The equation of state of the t–J model on the diamond chain with flux π

Spin-½ electrons move on an infinite one-dimensional lattice with sites A, B and C in each cell, and the operators c are projected so that no site is doubly occupied. Each cell's bonds, with the far end's cell offset in brackets, are A–B, A–C, B–A(1), with t = 1; C–A(1), with t = −1. Coordination numbers are 4 for A, and 2 for B and C.

  H = Σ_bonds [−t T_ij + J(S_i·S_j − (1/4) n_i n_j)],

with T_ij = Σ_σ (c†_iσ c_jσ + h.c.), n_i = n_i↑ + n_i↓ and S_i the spin at i. Here J = 1. Let e(n) be the ground-state energy per site at n electrons per site. What do bounds on it prove about the chemical potential, the charge gap at n = 2/3 and phase separation?

Bounds are rounded outwards (lower ones down, upper ones up), the lines' intercepts down and trial values Φ up. Percentages come from the printed numbers.

Lower bounds come from Anderson's argument. In a symmetry-averaged state equivalent terms have equal means, so one cell of H − μ Σ n_i has the same mean as any cluster operator h with the same total coefficient for each type of term. That mean is at least the lowest level of h over all particle numbers. The equivalent sites are B ~ C. Symmetries may change signs of c, so within a type a hopping on a bond of opposite t counts with a minus sign. The coefficients are optimized on the sites A0 B0 C0 A1 B1, and then on A0 B0 C0 A1 B1 C1 A2 B2 C2, in 2 s a point. Sites are named by position, so B1 is site B of cell 1. Upper bounds are from matrix-product states of bond dimension up to 56. The gap between the two is given relative to the energy that the upper bound gains over uncorrelated sites, filled at random.

At n = 2/3, with sites numbered from 1 as listed, the coefficients on five sites, at μ = −0.24, round to
  h = −0.86 T_12 − 0.85 T_13 − 0.91 T_24 + 0.91 T_34 − 0.47 T_45 + 1.05 S_1·S_2 + 1.05 S_1·S_3 + 1.03 S_2·S_4 + 1.03 S_3·S_4 − 0.16 S_4·S_5 − 0.22 n_1 n_2 − 0.22 n_1 n_3 + 0.11 n_2 n_4 + 0.11 n_3 n_4 − 0.78 n_4 n_5 + 0.24 n_1 + 0.06 n_2 + 0.05 n_3 + 0.37 n_5.
With 0, 1, 2, … electrons the lowest levels are about 0.00, −1.33, −2.29, −2.462, −2.466, −2.36. The proved minimum gives e ≥ [−2.4663 − 0.24 × 2]/3 = −0.9821. A separate certificate, not shown, has less rounded coefficients, and its own minimum over all particle numbers gives −0.9811.

The table's other lower bounds, including all those on 9 sites, come from separate certificates that are not shown. Unless stated otherwise, what follows uses the better lower bound in each row. Each certificate holds at every density, as a line of slope μ below e(n).
n | lower bound, 5 sites | lower bound, 9 sites | upper bound | uncorrelated sites | gap | the better bound's line
1/9 | −0.2223 | −0.2223 | −0.2222 | −0.0041 | 0.046% | −0.0001 − 2n
1/6 | −0.3334 | −0.3334 | −0.3333 | −0.0093 | 0.031% | −0.0001 − 2n
1/3 | −0.6667 | −0.6668 | −0.6666 | −0.0370 | 0.016% | −0.0001 − 2n
1/2 | −0.8738 | −0.8339 | −0.8252 | −0.0833 | 1.2% | −0.3989 − 0.87n
2/3 | −0.9811 | −0.9564 | −0.9531 | −0.1481 | 0.41% | −0.7531 − 0.305n
7/9 | −1.0033 | −0.9222 | −0.9112 | −0.2016 | 1.6% | −1.224 + 0.388n
5/6 | −0.9901 | −0.8994 | −0.8884 | −0.2315 | 1.7% | −1.2494 + 0.42n
Exactly, e(0) = 0.

Since e is convex, its slopes on either side of n lie between those of any chords to a lower and a higher density. The best chords give:
  n = 1/9: μ ≥ (−0.2223 − 0)/(1/9) ≥ −2.01 and μ ≤ (−0.6666 + 0.2223)/(2/9) ≤ −1.99
  n = 1/6: μ ≥ (−0.3334 − 0)/(1/6) ≥ −2.01 and μ ≤ (−0.6666 + 0.3334)/(1/6) ≤ −1.99
  n = 1/3: μ ≥ (−0.6667 − 0)/(1/3) ≥ −2.01 and μ ≤ (−0.8252 + 0.6667)/(1/6) ≤ −0.95
  n = 1/2: μ ≥ (−0.8339 + 0.6666)/(1/6) ≥ −1.01 and μ ≤ (−0.9531 + 0.8339)/(1/6) ≤ −0.71
  n = 2/3: μ ≥ (−0.9564 + 0.8252)/(1/6) ≥ −0.79 and μ ≤ (−0.9112 + 0.9564)/(1/9) ≤ 0.41
  n = 7/9: μ ≥ (−0.9222 + 0.9531)/(1/9) ≥ 0.27 and μ ≤ (−0.8884 + 0.9222)/(1/18) ≤ 0.61
  n = 5/6: μ ≥ (−0.8994 + 0.9531)/(1/6) ≥ 0.32
The charge gap at n = 2/3, the jump of the slope, is at most 0.41 + 0.79 = 1.2. Chords cannot show that it is positive.

If two densities coexist, e is linear between them. That rules out these pairs, and any that enclose them:
  1/6 and 1/2: mixed with weights 1/2 and 1/2, they have energy at least −0.5837, but e(1/3) ≤ −0.6666;
  1/3 and 2/3: mixed with weights 1/2 and 1/2, they have energy at least −0.8116, but e(1/2) ≤ −0.8252;
  1/2 and 7/9: mixed with weights 2/5 and 3/5, they have energy at least −0.8869, but e(2/3) ≤ −0.9531.

At a given μ the density minimizes e − μn. A line a + sn and a trial value Φ of e − μn then require a + (s − μ)n ≤ Φ.
  At μ = −1.5 the state with n = 1/3 reaches −0.1666, so n ≥ (−0.1666 + 0.0001)/(−2 + 1.5) ≥ 0.33 and n ≤ (−0.1666 + 0.3989)/(−0.87 + 1.5) ≤ 0.37.
  At μ = −1 the state with n = 1/3 reaches −0.3332, so n ≥ (−0.3332 + 0.0001)/(−2 + 1) ≥ 0.33 and n ≤ (−0.3332 + 0.3989)/(−0.87 + 1) ≤ 0.51.
  At μ = −0.5 the state with n = 2/3 reaches −0.6197, so n ≥ (−0.6197 + 0.3989)/(−0.87 + 0.5) ≥ 0.59 and n ≤ (−0.6197 + 1.2240)/(0.388 + 0.5) ≤ 0.69.
  At μ = −0.1 the state with n = 2/3 reaches −0.8864, so n ≥ (−0.8864 + 0.7531)/(−0.305 + 0.1) ≥ 0.65 and n ≤ (−0.8864 + 1.2240)/(0.388 + 0.1) ≤ 0.70.